A sum of squares for the extended Hubbard model on the complete bipartite graph of 2 + 4 sites

The operator cᵢσ removes an electron of spin σ, with nᵢσ = c†ᵢσcᵢσ and nᵢ = nᵢ↑ + nᵢ↓. Summing over both spins, over all sites and over the bonds 1–3, 1–4, 1–5, 1–6, 2–3, 2–4, 2–5, 2–6, H = −Σ t(c†ᵢσcⱼσ + h.c.) + Σ U nᵢ↑nᵢ↓ + Σ V nᵢnⱼ. There are N particles. Enclose the lowest eigenvalue E₀ for
  t = 3; U = 2; V = 1; N = 7

Bounds are rounded outwards (lower ones down, upper ones up). Percentages come from the rounded numbers as printed.

The aim is to write the energy as a constant plus squares A†A, whose means cannot be negative. H is unchanged by complex conjugation, ↑ ↔ ↓ and the site permutations (3 4 5 6), (1 2) and (3 4). Average the ground state over the group that these generate, and write ≃ between operators that then have equal means. Then H ≃ −96c†₁↑c₃↑ + 4n₁↑n₁↓ + 16n₁↑n₃↑ + 16n₁↑n₃↓ + 8n₃↑n₃↓. Take
  A₁ = c₁↑ + 2c₂↑ − c₃↑ − c₄↑ − c₅↑ − c₆↑
    A₁†A₁ = n₁↑ + 4n₂↑ + n₃↑ + n₄↑ + n₅↑ + n₆↑ + (2c†₁↑c₂↑ − c†₁↑c₃↑ − c†₁↑c₄↑ − c†₁↑c₅↑ − c†₁↑c₆↑ − 2c†₂↑c₃↑ − 2c†₂↑c₄↑ − 2c†₂↑c₅↑ − 2c†₂↑c₆↑ + c†₃↑c₄↑ + c†₃↑c₅↑ + c†₃↑c₆↑ + c†₄↑c₅↑ + c†₄↑c₆↑ + c†₅↑c₆↑ + h.c.) ≃ 5n₁↑ + 4n₃↑ + 4c†₁↑c₂↑ − 24c†₁↑c₃↑ + 12c†₃↑c₄↑
  A₂ = c†₁↑ + c†₂↑ + c†₄↑ + c†₅↑ + c†₆↑
    A₂†A₂ = 5 − n₁↑ − n₂↑ − n₄↑ − n₅↑ − n₆↑ − (c†₁↑c₂↑ + c†₁↑c₄↑ + c†₁↑c₅↑ + c†₁↑c₆↑ + c†₂↑c₄↑ + c†₂↑c₅↑ + c†₂↑c₆↑ + c†₄↑c₅↑ + c†₄↑c₆↑ + c†₅↑c₆↑ + h.c.) ≃ 5 − 2n₁↑ − 3n₃↑ − 2c†₁↑c₂↑ − 12c†₁↑c₃↑ − 6c†₃↑c₄↑
  A₃ = 2c†₆↑ − n₁↑c†₆↑ − n₁↓c†₆↑ − 2n₆↓c†₆↑
    A₃†A₃ = 4 − 3n₁↑ − 3n₁↓ − 4n₆↑ − 4n₆↓ + 2n₁↑n₁↓ + 3n₁↑n₆↑ + 4n₁↑n₆↓ + 3n₁↓n₆↑ + 4n₁↓n₆↓ + 4n₆↑n₆↓ − 2n₁↑n₁↓n₆↑ − 4n₁↑n₆↑n₆↓ − 4n₁↓n₆↑n₆↓ ≃ 4 − 6n₁↑ − 8n₃↑ + 2n₁↑n₁↓ + 7n₁↑n₃↑ + 7n₁↑n₃↓ + 4n₃↑n₃↓ − 2n₁↑n₁↓n₃↑ − 8n₁↑n₃↑n₃↓
  (Σn − 7) ≃ −7 + 4n₁↑ + 8n₃↑, whose mean is 0
Let W = 4A₁†A₁ + 8A₂†A₂ + 4A₃†A₃ + 5(Σn − 7), and compare it with the energy term by term:
operator | coefficient in W | in 2H
c†₁↑c₃↑ | 4·(−24) + 8·(−12) = −192 | −192
n₁↑n₁↓ | 4·2 = 8 | 8
n₃↑n₃↓ | 4·4 = 16 | 16
n₁↑n₃↑ | 4·7 = 28 | 32
n₁↑n₃↓ | 4·7 = 28 | 32
n₁↑ | 4·5 + 8·(−2) + 4·(−6) + 5·4 = 0 | 0
c†₁↑c₂↑ | 4·4 + 8·(−2) = 0 | 0
n₃↑ | 4·4 + 8·(−3) + 4·(−8) + 5·8 = 0 | 0
c†₃↑c₄↑ | 4·12 + 8·(−6) = 0 | 0
n₁↑n₃↑n₃↓ | 4·(−8) = −32 | 0
n₁↑n₁↓n₃↑ | 4·(−2) = −8 | 0
1 | 8·5 + 4·4 + 5·(−7) = 21 | 0
So 2H ≃ W − 21 + 4n₁↑n₃↑ + 4n₁↑n₃↓ + 8n₁↑n₁↓n₃↑ + 32n₁↑n₃↑n₃↓. As ⟨W⟩ ≥ 0 and products of n's have means in [0, 1] and the other terms in [−½, ½], E₀ ≥ −21/2 = −10.5.

For an upper bound, take the product (unnormalized; a ket lists its sites' occupations 0, ↑, ↓ or 2, and its own creation operators stand in the order of those sites, ↑ before ↓):
  |220⟩ − |2↑↓⟩ + |2↓↑⟩ + |202⟩ + 2|↑2↓⟩ + 2|↑↓2⟩ − 2|↓2↑⟩ − 2|↓↑2⟩ + 4|022⟩ on sites 1, 3 and 6, with ⟨c†₁↑c₃↑⟩ = ⟨c†₁↓c₃↓⟩ = ⟨c†₁↑c₆↑⟩ = ⟨c†₁↓c₆↓⟩ = ⟨n₁↑⟩ = ⟨n₁↓⟩ = 1/3, ⟨n₁↑n₁↓⟩ = 1/9, ⟨n₃↑n₃↓⟩ = ⟨n₆↑n₆↓⟩ = 25/36, ⟨n₁↑n₃↑⟩ = ⟨n₁↓n₃↓⟩ = ⟨n₁↑n₆↑⟩ = ⟨n₁↓n₆↓⟩ = 1/6, ⟨n₁↑n₃↓⟩ = ⟨n₁↓n₃↑⟩ = ⟨n₁↑n₆↓⟩ = ⟨n₁↓n₆↑⟩ = 5/18, ⟨n₃↑⟩ = ⟨n₃↓⟩ = ⟨n₆↑⟩ = ⟨n₆↓⟩ = 5/6
  3|2↑0⟩ − 3|20↑⟩ − 3|↑20⟩ − 4|↑↑↓⟩ − 4|↑↓↑⟩ + 3|↑02⟩ + 7|↓↑↑⟩ − 7|02↑⟩ + 7|0↑2⟩ on sites 2, 4 and 5, with ⟨c†₂↑c₄↑⟩ = ⟨c†₂↓c₄↓⟩ = ⟨c†₂↑c₅↑⟩ = ⟨c†₂↓c₅↓⟩ = 14/43, ⟨n₂↑n₂↓⟩ = 18/215, ⟨n₄↑n₄↓⟩ = ⟨n₅↑n₅↓⟩ = ⟨n₂↓n₄↑⟩ = ⟨n₂↓n₅↑⟩ = 58/215, ⟨n₄↑⟩ = ⟨n₅↑⟩ = 181/215, ⟨n₄↓⟩ = ⟨n₅↓⟩ = 74/215, ⟨n₂↑⟩ = 68/215, ⟨n₂↓⟩ = 67/215, ⟨n₂↑n₄↑⟩ = ⟨n₂↑n₅↑⟩ = 34/215, ⟨n₂↑n₄↓⟩ = ⟨n₂↑n₅↓⟩ = 5/43, ⟨n₂↓n₄↓⟩ = ⟨n₂↓n₅↓⟩ = 0
The blocks are created one after another. Between two of them, hopping has mean 0, and densities are independent. This gives −24·(1/3) − 24·(14/43) = −680/43 from the hopping and 2·(1/9) + 2·(18/215) + 4·(25/36) + 6·(58/215) + 4·(1/6) + 4·(5/18) + 4·(1/3)·(181/215) + 4·(1/3)·(74/215) + 4·(68/215)·(5/6) + 4·(67/215)·(5/6) + 2·(34/215) + 2·(5/43) = 20873/1935 from the interaction. So ⟨H⟩ = −9727/1935 ≤ −5.0268.

Hence −10.5 ≤ E₀ ≤ −5.0268, a gap of 35% of the energy that the trial state gains by hopping (15.814). Numerically (uncertified) E₀ ≈ −7.3494, so the lower bound has 58% of the slack.